Young-diagram inequalities for an SU(4) strip with three sites, one triangle and one square per cell

For each n ∈ ℤ, the sites aₙ, bₙ and cₙ have four states (colours), P swaps two sites, and

H = Σₙ [P(aₙ, bₙ) + P(bₙ, cₙ) + P(aₙ, cₙ) + P(bₙ, bₙ₊₁) + P(cₙ, aₙ₊₁)].

Bound the ground-state energy per cell, e, in exact rationals.

Bounds and percentage ranges are rounded outwards (lower ends down, upper ends up), but values after ≈ are rounded to the nearest. The gap and percentages come from the printed bounds.

Averaged over n, let x = ⟨P(aₙ, bₙ) + P(bₙ, cₙ)⟩/2, y = ⟨P(aₙ, cₙ)⟩, z = ⟨P(bₙ, bₙ₊₁)⟩ and u = ⟨P(cₙ, aₙ₊₁)⟩, so that e = 2x + y + z + u. A block here is two groups of sites, with one coupling inside each and one between them. The sum P(A) of all swaps in a group equals Σ(column − row) over the boxes of its Young diagram, which has at most four rows and is written by row lengths. The swaps across are P(A; B) = P(A ∪ B) − P(A) − P(B), and α⊗β → γ gives the diagrams of A, B and A ∪ B. A block's lowest level, averaged over its images under the lattice's symmetries, is a linear inequality on the means, and a linear program combines these.

Single bonds give x ≥ −1, y ≥ −1, z ≥ −1 and u ≥ −1, so e ≥ −2 − 1 − 1 − 1 = −5. Such blocks of three or four gain nothing in x, y, z and u alone.

Blocks of five sites:
- P(b₁, a₂, c₂, b₃; b₂) is least for [211]⊗[1] → [2111], at −5 + 2 = −3, so x + z ≥ −3/2 (the last optimum had −2).
Then e = x + (x + z) + y + u ≥ −1 − 3/2 − 1 − 1 = −9/2 = −4.5. An optimal point is x = −1, y = −1, z = −1/2, u = −1. Such blocks of six gain nothing in x, y, z and u alone.

Bring in the uncoupled p = ⟨P(bₙ, aₙ₊₁) + P(cₙ, bₙ₊₁)⟩/2, which must cancel in the end:
- P(b₁, c₁, a₂, c₂, b₃; b₂) is least for [221]⊗[1] → [2211], at −5 + 2 = −3, tied with [311]⊗[1] → [3111], so 2x + 2z + p ≥ −3.
- 2P(b₁, a₂; c₁) − P(b₁, a₂) is least for [11]⊗[1] → [111], at 2(−3 + 1) − (−1) = −3, tied with [2]⊗[1] → [21], so 2x + 2u − p ≥ −3.
Then e = (1/2)(2x + 2z + p) + (1/2)(2x + 2u − p) + y ≥ −3/2 − 3/2 − 1 = −4. An optimal point is x = −7/9, y = −1, z = −5/9, u = −8/9, p = −1/3.

Bring in the uncoupled q = ⟨P(aₙ, aₙ₊₁) + P(cₙ, cₙ₊₁)⟩/2 and r = ⟨P(aₙ, bₙ₊₁) + P(bₙ, cₙ₊₁)⟩/2, which must cancel in the end:
- 2P(b₁, c₁, a₂, b₂; a₁, c₂) + 3P(b₁, c₁, a₂, b₂) is least for [1111]⊗[11] → [2211], at 2(−5 + 6 + 1) + 3×(−6) = −14, tied with [1111]⊗[2] → [3111] and [211]⊗[2] → [2211], so 10x + 4y + 3z + 3u + 6p + 4q + 4r ≥ −14.
- P(a₁, c₁, b₂, c₂; b₁, a₂) is least for [211]⊗[2] → [2211], at −5 + 2 − 1 = −4, tied with [22]⊗[11] → [2211], [22]⊗[2] → [222] and [31]⊗[11] → [3111], so 3x + y + z + u + q + r ≥ −4.
- 3P(a₁, c₁, b₂; b₁) − P(a₁, c₁, b₂) is least for [111]⊗[1] → [1111], at 3(−6 + 3) − (−3) = −6, tied with [21]⊗[1] → [211] and [3]⊗[1] → [31], so 6x − y + 3z − p − r ≥ −6.
- 3P(a₁, b₁, a₂; c₁) − P(a₁, b₁, a₂) is least for [111]⊗[1] → [1111], at 3(−6 + 3) − (−3) = −6, tied with [21]⊗[1] → [211] and [3]⊗[1] → [31], so 2x + 3y + 3u − p − q ≥ −6.
- 2P(a₁, b₂; b₁) − P(a₁, b₂) is least for [11]⊗[1] → [111], at 2(−3 + 1) − (−1) = −3, tied with [2]⊗[1] → [21], so 2x + 2z − r ≥ −3.
- 2P(a₁, a₂; c₁) − P(a₁, a₂) is least for [11]⊗[1] → [111], at 2(−3 + 1) − (−1) = −3, tied with [2]⊗[1] → [21], so 2y + 2u − q ≥ −3.
Then e = (1/38)(10x + 4y + 3z + 3u + 6p + 4q + 4r) + (4/19)(3x + y + z + u + q + r) + (3/38)(6x − y + 3z − p − r) + (3/38)(2x + 3y + 3u − p − q) + (9/38)(2x + 2z − r) + (1/19)y + (9/38)(2y + 2u − q) ≥ −7/19 − 16/19 − 9/19 − 9/19 − 27/38 − 1/19 − 27/38 = −69/19 ≈ −3.6316. An optimal point is x = −17/19, y = −1, z = −10/19, u = −6/19, p = −2/19, q = 7/19, r = 3/19.

All two-group blocks of up to six among seven consecutive sites (ordered a₁, b₁, c₁, a₂, …), with 12 unknowns, give e ≥ −272/75 ≈ −3.6267 from 9 inequalities, a separate certificate that is not printed. The uncoupled p, q and r were picked with hindsight, by trying subsets of the means in this program's certificate.

From above, take products of antisymmetrized blocks. A swap is −1 inside one, and between blocks its mean is the chance of equal colours. Periods of 1, 2, 3 and 4 cells were searched.
- Single sites, repeated every two cells: give colour 1 to a₁, a₂, colour 2 to b₁, c₂ and colour 3 to c₁, b₂. Then x = 0, y = 0, z = 0 and u = 0, so e ≤ 0.
- Pairs, repeated every four cells: antisymmetrize a₁b₁ in colours {1, 2}, c₁a₂ in colours {3, 4}, b₂c₂ in colours {1, 2}, a₃b₃ in colours {3, 4}, c₃a₄ in colours {1, 2} and b₄c₄ in colours {3, 4}. Then x = (−4×1 + 4×0)/8 = −1/2, y = 0, z = (2×1/2 + 2×0)/4 = 1/4 and u = (−2×1 + 2×0)/4 = −1/2, so e ≤ −5/4 = −1.25.
- Up to four sites, repeated every two cells: antisymmetrize a₁b₁c₁ in colours {1, 2, 3} and a₂b₂c₂ in colours {1, 2, 4}. Then x = −1, y = −1, z = 2/9 and u = 2/9, so e ≤ −23/9 ≈ −2.5556.

Numerically, weighted clusters of 8 sites certify e ≥ −3.353 (0.8 s for the best cluster tried), and a matrix-product state of bond dimension 32 certifies e ≤ −3.065 (8 s). The gap between the rational bounds −272/75 (from all two-group blocks) and −23/9 is 1.07, about 25% of the best upper bound's depth below the infinite-temperature energy of 1.25. By the numerical bounds, the rational lower bound's own error is 25 to 53% of that gap.

The matrix-product state has x = −0.890, y = −0.856, z = −0.123, u = −0.307, p = 0.057, q = 0.189 and r = 0.309 (uncertified).